Self-gravitating matter in 3D: 17 fermions (11 up, 6 down)

In the 3D continuum, with ħ = G = m = 1, 17 fermions (11 up, 6 down) have H = Σ pᵢ²/2 − Σ 1/rᵢⱼ, with 136 pairs. Bound the lowest energy E at zero total momentum.

Final and intermediate bounds are rounded outwards (lower ones down, upper ones up). Gaps come from the printed bounds.

1. Pairs. Since Σ pᵢ² = Σ (pᵢ − pⱼ)²/17, H is 2/17 of a sum over pairs of −∇² − 17/(2r), whose lowest even and odd levels are −289/16 and −289/64. Ignoring the Pauli principle, E ≥ −16·(289/16) = −289.
The swaps of internal states sum to at least the total content (column − row) of the Young diagram with rows 11, 6, which is 55 + 9 = 64. So on average at least 100 pairs are odd in space, and E ≥ −(2/17)(36·(289/16) + 100·(289/64)) = −1037/8 ≥ −129.7.

2. Each particle as a nucleus. Following Lévy-Leblond, H = Σᵢ Σⱼ (pⱼ²/32 − 1/(2rᵢⱼ)) over j ≠ i. For each i the other 16 are independent fermions with levels −2/n², where n = 1, 2, 3, … has 1, 4, 9, … orbitals.
For 17 choices of i they fill the shells as 2, 8, 6, and Σ 1/n² = 2 + 8/4 + 6/9 = 14/3.
So E ≥ −2·(17·(14/3)) = −476/3 ≥ −158.7.

3. A determinant. Fill the unit oscillator's orbitals, labelled by Cartesian quanta: (0,0,0) (1,0,0) (0,1,0) (0,0,1) (2,0,0) (1,1,0) (1,0,1) (0,2,0) (0,1,1) (0,0,2) (3,0,0) for spin up; (0,0,0) (1,0,0) (0,1,0) (0,0,1) (2,0,0) (0,2,0) for spin down. The pair distribution follows from the form factors ⟨a|e^(ik·r)|b⟩, quoted without e^(−x/2), where x = k²/2. Each mode contributes the Laguerre polynomial Lₙ(y) on the diagonal, and the squared modulus (m!/n!)y^(n−m)[Lₘ^(n−m)(y)]² between m < n quanta, with y half the square of that component of k.
Averaged over directions, the square of the diagonal form factors' sum is 289 − 850x/3 + 1577x²/15 − 653x³/35 + 1628x⁴/945 − 59x⁵/693 + x⁶/468.
Exchange removes the sum of all squared moduli, 11 + 5.6x² − 44x³/35 + 47x⁴/126 − 5x⁵/231 + x⁶/468 (spin up) and 6 + 1.8x² − 6x³/35 + 19x⁴/315 (spin down).
Halving the rest, Σ⟨e^(ik·rᵢⱼ)⟩ = (136 − 425x/3 + 733x²/15 − 603x³/70 + 2437x⁴/3780 − 2x⁵/63)e^(−x). By Fourier transformation, xʲe^(−x) adds to ⟨rˢ⟩ the Gaussian's value times (−s/2)(1 − s/2)…(j − 1 − s/2).
In Σ⟨1/rᵢⱼ⟩ the powers of x count as 1, 1/2, 3/4, 15/8, … times √(2/π), which gives (136 − 425/6 + 36.65 − 1809/112 + 2437/576 − 15/16)·√(2/π) ≥ 70.978.
No particle can lose a quantum, so the centre of mass is in its ground state, and the relative motion has the oscillator energy 25 + 24 = 49, half of it kinetic.
The best dilation gives E ≤ −70.978²/98 ≤ −51.4. Jensen's inequality with Σ⟨rᵢⱼ²⟩ = 833 would have given only −136³/(833·98) ≤ −30.8.

Result: −129.7 ≤ E ≤ −51.4. Relative to the trial state's total binding, 51.4, the gaps are 462% (pairs), 152% (even and odd pairs) and 209% (Lévy-Leblond). As bosons in one Gaussian, the 17 would reach −(136·√(2/π))²/48 ≤ −245.3, so the Pauli principle costs at least 115.6.

Second case. With ħ = G = m = 1, 17 fermions (10 up, 7 down) have H = Σ pᵢ²/2 − Σ 1/rᵢⱼ, with 136 pairs.

1. Pairs. Since Σ pᵢ² = Σ (pᵢ − pⱼ)²/17, H is 2/17 of a sum over pairs of −∇² − 17/(2r), whose lowest even and odd levels are −289/16 and −289/64. Ignoring the Pauli principle, E ≥ −16·(289/16) = −289.
The swaps of internal states sum to at least the total content (column − row) of the Young diagram with rows 10, 7, which is 45 + 14 = 59. So on average at least 195/2 pairs are odd in space, and E ≥ −(2/17)((77/2)(289/16) + (195/2)(289/64)) = −8551/64 ≥ −133.7.

2. Each particle as a nucleus. As in the last case.

3. A determinant. Fill the unit oscillator's orbitals, labelled by Cartesian quanta: (0,0,0) (1,0,0) (0,1,0) (0,0,1) (2,0,0) (1,1,0) (1,0,1) (0,2,0) (0,1,1) (0,0,2) for spin up; (0,0,0) (1,0,0) (0,1,0) (0,0,1) (2,0,0) (1,1,0) (0,2,0) for spin down.
Averaged over directions, the square of the diagonal form factors' sum is 289 − 272x + 1363x²/15 − 88x³/7 + 779x⁴/1260.
Exchange removes the sum of all squared moduli, 10 + 5x² − x³ + x⁴/4 (spin up) and 7 + 2.6x² − 8x³/21 + 32x⁴/315 (spin down).
Halving the rest, Σ⟨e^(ik·rᵢⱼ)⟩ = (136 − 136x + 1249x²/30 − 235x³/42 + 2x⁴/15)e^(−x).
In Σ⟨1/rᵢⱼ⟩ the powers of x count as 1, 1/2, 3/4, 15/8, … times √(2/π), which gives (136 − 68 + 31.225 − 1175/112 + 7/8)·√(2/π) ≥ 71.497.
No particle can lose a quantum, so the centre of mass is in its ground state, and the relative motion has the oscillator energy 24 + 24 = 48, half of it kinetic.
The best dilation gives E ≤ −71.497²/96 ≤ −53.2. Jensen's inequality with Σ⟨rᵢⱼ²⟩ = 816 would have given only −136³/(816·96) ≤ −32.1.

Result: −133.7 ≤ E ≤ −53.2. Relative to the trial state's total binding, 53.2, the gaps are 443% (pairs), 151% (even and odd pairs) and 198% (Lévy-Leblond). As bosons in one Gaussian, the 17 would reach −(136·√(2/π))²/48 ≤ −245.3, so the Pauli principle costs at least 111.6.